Bazley's bounds for two anyons with statistics parameter 1/5 in a trap, with dipolar repulsion

Two anyons in a plane gain the phase exp(iπα), α = 1/5, on exchange, and their wavefunction vanishes at contact. They have H = ½(p₁² + p₂² + r₁² + r₂²) + V in oscillator units, with V = 50/r³ at distance r. E is the lowest level with relative angular momentum −2 + α and an unexcited centre of mass.

Bounds are rounded outwards (lower ones down, upper ones up). Gaps come from the printed numbers.

Write the state as f(r) times the free r^(9/5) exp(−r²/4). On f, H = 19/5 + K + V, and means ⟨…⟩ have the weight r^(23/5) exp(−r²/2). Here Krᵏ = k rᵏ − k(k + 18/5) rᵏ⁻², so Kr² = −56/5 + 2r². ⟨Krᵏ⟩ = 0 and ⟨r⟩ = μ = √2 Γ(33/10)/Γ(14/5) ≈ 2.263629 give ⟨r⁻³⟩ = (25/299)μ, ⟨r⁻¹⟩ = (5/23)μ, ⟨r²⟩ = 28/5, ⟨r³⟩ = (33/5)μ, ⟨r⁴⟩ = 1064/25, ⟨r⁵⟩ = (1419/25)μ and ⟨r⁷⟩ = (75207/125)μ.

K has eigenfunctions f₀ = 1 and f₁ = 1 − (5/28)r², at 0 and 2, and ⟨f₁²⟩ = ⟨1 − (5/14)r² + (25/784)r⁴⟩ = 1 − 2 + 19/14 = 5/14. If P projects on the first n, Schwarz's inequality gives Bazley's V ≥ P(PV⁻¹P)⁻¹P. K plus this smaller operator is an n × n matrix with all other levels untouched, so its levels are lower bounds. V⁻¹ = r³/50 needs
⟨f₀|r³|f₀⟩ = ⟨r³⟩ = (33/5)μ
⟨f₀|r³|f₁⟩ = ⟨r³ − (5/28)r⁵⟩ = (33/5)μ − (1419/140)μ = −(99/28)μ
⟨f₁|r³|f₁⟩ = ⟨r³ − (5/14)r⁵ + (25/784)r⁷⟩ = (33/5)μ − (1419/70)μ + (75207/3920)μ = (4323/784)μ.
Normalized, V⁻¹ ≈ [[0.2988, −0.2678], [−0.2678, 0.6990]], which is inverted before rounding.
n = 1 gives the level 50/((33/5)μ) ≈ 3.347, but f₁ stays at 2, so only E − 19/5 ≥ 2.
For n = 2, inverting and adding K gives [[5.0979, 1.9535], [1.9535, 4.1793]], with lowest eigenvalue 4.6386 − √(0.4593² + 1.9535²) ≈ 2.632 < 4, so E − 19/5 ≥ 2.631.

From above, ⟨1/r³ − (5/28)/r⟩ = (25/299)μ − (25/644)μ = (375/8372)μ and ⟨1/r³ − (5/14)/r + (25/784)r⟩ = (25/299)μ − (25/322)μ + (25/784)μ = (8875/234416)μ give the Ritz matrix [[9.463, 8.483], [8.483, 13.998]], with lowest eigenvalue 11.7305 − √(2.2675² + 8.483²) ≈ 2.950. Here are the bounds on E − 19/5, with gaps relative to V's shift of this level, about 2.71.
n | lower | upper | gap
1 | 2.000 | 9.464 | 275%
2 | 2.631 | 2.950 | 12%
4 | 2.7068 | 2.7108 | 0.15%
8 | 2.709295 | 2.709318 | 0.00085%
16 | 2.7093040 | 2.7093072 | 0.00012%
32 | 2.709305408 | 2.709305450 | 1.5×10⁻⁶%
Inner projections and Rayleigh–Ritz on 12 powers of r, odd ones included (60 ms), give 2.709305435 ≤ E − 19/5 ≤ 2.709305463. Altogether 6.509305435 ≤ E ≤ 6.509305450.